Slowest relaxation of exchange of quanta between equally spaced levels

N particles react by
A + C ⇌ 2B, k = 6 forward, 3 back
A + D ⇌ B + C, k = 4 forward, 1 back
A + E ⇌ B + D, k = 2 forward, 3 back
A + E ⇌ 2C, k = 12 forward, 9 back
B + D ⇌ 2C, k = 6 forward, 3 back
B + E ⇌ C + D, k = 1 forward, 3 back
C + E ⇌ 2D, k = 2 forward, 12 back
at rates k·nn′/N, or k·n(n − 1)/N for like reactants. Bound the master equation's least nonzero decay rate Δ, over all compositions, as N → ∞.

All bounds are rounded outwards (lower ones down, upper ones up). The percentage width comes from the printed bounds.

Write dp/dt = −Hp/N. Detailed balance holds at A:B:C:D:E = 1:2:2:1:3, so H is similar to a sum of positive terms hᵢⱼ, one for each pair of particles. It conserves n(B) + 2n(C) + 3n(D) + 4n(E). Two particles: H = [[6,−6], [−6,6]] on AC,BB; H = [[4,−1], [−4,1]] on AD,BC; H = [[14,−3,−18], [−2,9,−6], [−12,−6,24]] on AE,BD,CC; H = [[1,−3], [−1,3]] on BE,CD; H = [[2,−24], [−2,24]] on CE,DD; and H = 0 on any other pair. So a pair term has norm 35.

Upper bounds. The fractions obey a′ = −6ac − 4ad − 14ae + 3b² + bc + 3bd + 9c², b′ = 12ac + 4ad + 2ae − 6b² − bc − 9bd − be + 3c² + 3cd, c′ = −6ac + 4ad + 24ae + 3b² − bc + 12bd + be − 24c² − 3cd − 2ce + 12d², d′ = −4ad + 2ae + bc − 9bd + be + 3c² − 3cd + 4ce − 24d², e′ = −14ae + 3bd − be + 9c² + 3cd − 2ce + 12d². Near an equilibrium, linear observables are eigenfunctions up to an error of order 1/√N, so each nonzero eigenvalue x of the linearized dynamics is at least Δ. Among the species present, its matrix is minus the Jacobian. For absent species it is instead minus the rate matrix of one such particle in that background, which counts as lost when a reaction leaves two of them. A search for equilibria with low x gave these examples. By composition A:B:C:D:E,
1:0:0:0:0 has [[0,0,0,0,0], [0,0,0,0,0], [0,0,6,0,0], [0,0,0,4,0], [0,0,0,0,14]], x²(x − 4)(x − 6)(x − 14) = 0, so Δ ≤ 4.
0:0:0:0:1 has [[14,0,0,0,0], [0,1,0,0,0], [0,0,2,0,0], [0,0,0,0,0], [0,0,0,0,0]], x²(x − 1)(x − 2)(x − 14) = 0, so Δ ≤ 1.
1:8:32:64:768 has [[11200,−272,−578,−20,14], [−2176,1472,−388,−28,6], [−18496,−1552,3278,−1540,32], [−1280,−224,−3080,3244,−138], [10752,576,768,−1656,86]]/873, x²(254043x³ − 5610480x² + 31450268x − 43971888) = 0, so Δ ≤ 2.129.
1:2:2:1:3 has [[58,−17,−32,−2,14], [−34,38,−25,8,0], [−64,−25,113,−46,−22], [−2,4,−23,76,−12], [42,0,−33,−36,20]]/9, x²(27x³ − 915x² + 9515x − 30528) = 0, so Δ ≤ 6.430.
1:4:8:8:48 has [[752,−56,−142,−8,14], [−224,176,−80,8,2], [−1136,−160,514,−220,−12], [−64,16,−220,448,−38], [672,24,−72,−228,34]]/69, x²(109503x³ − 3053388x² + 24493620x − 55171760) = 0, so Δ ≤ 3.830.

Lower bounds. H² sums products of pair terms that coincide (≥ 0), share one particle (T) or are disjoint (R ≥ 0). If T + tR ≥ κH for n particles and some fixed t, averaging over the n-subsets of N particles gives T + tR(n − 3)/(N − 3) ≥ κH(N − 2)/(n − 2). For large N the left side is at most H², so Δ ≥ κ/(n − 2). For n = 3, κ is the least generalized eigenvalue away from the zero mode. On the worst classes of connected states on which H acts:
AAD,ABC,BBB: H = [[8,−1,0], [−8,7,−18], [0,−6,18]], T = [[32,−10,18], [−80,88,−234], [48,−78,216]], κ² − 16κ + 42 = 0, κ = 8 − √22
AAE,ABD,ACC,BBC: H = [[28,−3,−18,0], [−4,13,−6,−2], [−24,−6,36,−6], [0,−4,−12,8]], T = [[392,−54,−468,114], [−72,82,−36,4], [−624,−36,864,−180], [304,8,−360,62]], 9κ³ − 274κ² + 962κ + 4284 = 0, κ = −2.510
ABE,ACD,BBD,BCC: H = [[15,−3,−6,−18], [−1,13,−6,−2], [−2,−6,24,−6], [−12,−4,−12,26]], T = [[34,36,−78,−30], [12,112,−120,−14], [−26,−120,378,−90], [−20,−28,−180,134]], 160κ³ − 3979κ² + 24745κ − 32668 = 0, κ = 1.807
ACE,ADD,BBE,BCD,CCC: H = [[22,−24,−6,−3,−54], [−2,32,0,−1,0], [−6,0,8,−3,0], [−2,−8,−2,13,−18], [−12,0,0,−6,72]], T = [[680,−648,−102,222,−3024], [−54,416,14,−34,126], [−102,168,26,−33,378], [148,−272,−22,157,−936], [−672,336,84,−312,3456]], 112κ⁴ − 7930κ³ + 129611κ² − 639977κ + 628824 = 0, κ = 1.296
ADE,BCE,BDD,CCD: H = [[18,−1,−6,−18], [−4,4,−24,−6], [−2,−2,42,−6], [−12,−1,−12,30]], T = [[118,13,−198,−156], [52,13,−384,36], [−66,−32,1026,−222], [−104,6,−444,342]], 77κ³ − 2654κ² + 17190κ + 3359 = 0, κ = −0.1898
AEE,BDE,CCE,CDD: H = [[28,−3,−18,0], [−4,10,−6,−6], [−24,−6,28,−24], [0,−1,−4,30]], T = [[392,−45,−324,450], [−60,27,30,−72], [−432,30,416,−732], [100,−12,−122,354]], 41κ³ − 1154κ² + 6932κ − 9819 = 0, κ = 2.089
BEE,CDE,DDD: H = [[2,−3,0], [−2,5,−72], [0,−2,72]], T = [[2,−9,216], [−6,111,−3672], [4,−102,3456]], κ² − 49κ + 42 = 0, κ = (49 − √2233)/2
CEE,DDE: H = [[4,−24], [−4,24]], T = [[8,−48], [−8,48]], κ = 2
That proves nothing.
For n = 4, t = 1, κ is the least generalized eigenvalue away from the zero mode. On the worst classes of connected states on which H acts:
AAAE,AABD,AACC,ABBC,BBBB: H = [[42,−3,−18,0,0], [−6,17,−6,−2,0], [−36,−6,48,−6,0], [0,−8,−24,14,−36], [0,0,0,−6,36]], T + R = [[1176,−108,−936,114,0], [−216,196,−72,−16,72], [−1872,−72,2016,−288,216], [912,−64,−1152,418,−1368], [0,48,144,−228,1080]], 34κ⁴ − 3129κ³ + 89774κ² − 839544κ + 1331136 = 0, κ = 1.974
ADEE,BCEE,BDDE,CCDE,CDDD: H = [[32,−1,−6,−18,0], [−4,7,−24,−6,0], [−4,−4,43,−6,−9], [−24,−2,−12,34,−72], [0,0,−1,−4,81]], T + R = [[628,26,−288,−480,1350], [104,44,−480,−6,648], [−192,−80,1176,−168,−648], [−640,−2,−336,1004,−6300], [100,12,−72,−350,4950]], κ = 2.065
BEEE,CDEE,DDDE: H = [[3,−3,0], [−3,7,−72], [0,−4,72]], T + R = [[6,−18,216], [−18,230,−3816], [12,−212,3600]], κ² − 52κ + 88 = 0, κ = 26 − 14√3
So Δ ≥ 0.875.

Lower bounds on Δ as n grows. Knabe's version uses only the n-particle gap ε and the pair term's norm, and the other columns are κ/(n − 2):
n | largest matrix | gap ε of H ≥ | Knabe (ε − 35)/(n − 2) | t = 0 | t = 1 | t = 100 | seconds
3 | 5 | 4.913 | none | fails (≈ −2.5) | fails (≈ −2.5) | fails (≈ −2.5) | 0.04
4 | 8 | 5.828 | none | 0.323 | 0.875 | 0.875 | 0.1
5 | 12 | 6.747 | none | 0.878 | 0.878 | 0.878 | 0.1
7 | 24 | 8.591 | none | 0.883 | 0.883 | 0.883 | 0.2
10 | 55 | 11.37 | none | 0.890 | 0.890 | 0.890 | 0.5
15 | 150 | 16.04 | none | 0.900 | 0.900 | 0.900 | 2

So 0.900 ≤ Δ ≤ 1, a width of 10% of the upper bound. A worst state (uncertified) at n = 15, t = 100 has mean composition ≈0:6:<1:2:92%, against 0:0:0:0:100% for the best equilibrium above.